7 repelling beads joined by 7 springs

Classical beads a to g move in three dimensions. Each of the springs ab, bc, cd, cf, de, df, fg has the energy r²/2, and each of the 21 pairs of beads adds 1/r³, r being their distance. Springs can cross. Enclose the lowest energy E₀.

Bounds are rounded outwards (lower ones down, upper ones up), the best c down, and energies in other dimensions up. Gaps come from the printed bounds.

For any w > 0, 1/r³ ≥ m(w) − wr²/2 with m = (5/2)(w/3)^(3/5), and equality at w = 3/r⁵. Giving each pair a weight w leaves Σ m(w) plus a quadratic form in the positions, with the matrix Ω = L − L(w), where L is the springs' graph Laplacian and L(w) that of the weights. So Ω ⪰ 0 proves E₀ ≥ Σ m(w).

Equal weights. The degrees are 1, 2, 3, 3, 1, 3, 1, and det(λ − L) = λ(λ² − 3λ + 1)(λ² − 5λ + 3)(λ² − 6λ + 7). Its lowest nonzero root, 0.38197, must cover the eigenvalue 7w of L(w), so w = 0.05456 (rounded down) and E₀ ≥ 4.74.

Paths. There are 7, 7, 5, 2 pairs at graph distances D = 1, 2, 3, 4. Try w = c/D⁵. By Cauchy–Schwarz a pair's r² is at most D times the sum of r² along a shortest path, so it loads each spring there by c/D⁴, shared equally among such paths. The loads, divided by c, are
bc: 1 + 3/16 + 4/81 + 2/256 = 1.2447
cd cf de fg: 1 + 2/16 + 2/81 + 1/256 = 1.1536
df: 1 + 2/16 + 1/81 = 1.1373
ab: 1 + 1/16 + 2/81 + 2/256 = 1.095
Loads up to 1 keep Ω ⪰ 0, so c ≈ 0.8034. The unrounded c gives m ≈ 1.1340, 0.1418, 0.0420, 0.0177 and E₀ ≥ 9.17. Testing Ω directly allows c = 0.8539, for 9.51.

Free weights. E is convex in the Gram matrix of the beads, so its minimum in 6 dimensions is easy to find, and its unrounded distances give the best w, here rounded down.
pairs | D | r | w | m
ab | 1 | 1.268 | 0.913 | 1.224474
bc | 1 | 1.309 | 0.779 | 1.113242
cd cf de fg | 1 | 1.287 | 0.851 | 1.173883
df | 1 | 1.281 | 0.869 | 1.188719
ac | 2 | 2.578 | 0.0263 | 0.145761
bd bf | 2 | 2.508 | 0.0302 | 0.158369
ce cg | 2 | 2.492 | 0.0312 | 0.161495
dg ef | 2 | 2.472 | 0.0324 | 0.165194
ad af | 3 | 3.749 | 0.00405 | 0.047440
be bg | 3 | 3.550 | 0.00532 | 0.055875
eg | 3 | 3.479 | 0.00588 | 0.059333
ae ag | 4 | 4.697 | 0.00131 | 0.024101
Ω has the diagonal 0.05, 0.237, 0.43, 0.362, 0.073, 0.362, 0.073, and exact elimination finds only the positive pivots 0.05, 0.09, 0.06, 0.248, 0.0008, 0.001. So E₀ ≥ 9.6520. Weights of 14 digits (<0.01 s) give 9.6545702, and with the best of 150 descents in 3D,
9.6545702 ≤ E₀ ≤ 9.6545703.

Relative to the upper bound, the gap is 51% with equal weights, 5.0% with paths, 1.5% with the best c and under 0.0001% with free weights. The relaxed optimum spans 2 dimensions (numerically), with Σx² = 16.7, 6.87 along its principal axes. In a ground state the form ½ Σ Ω_ij x_i·x_j of the 14-digit weights can't exceed their gap, 1×10⁻⁷. Past its lowest 3, the eigenvalues of that Ω exceed 0.086, so the squared distances from a plane sum to at most 3×10⁻⁶. In 1D the best found is 14.813.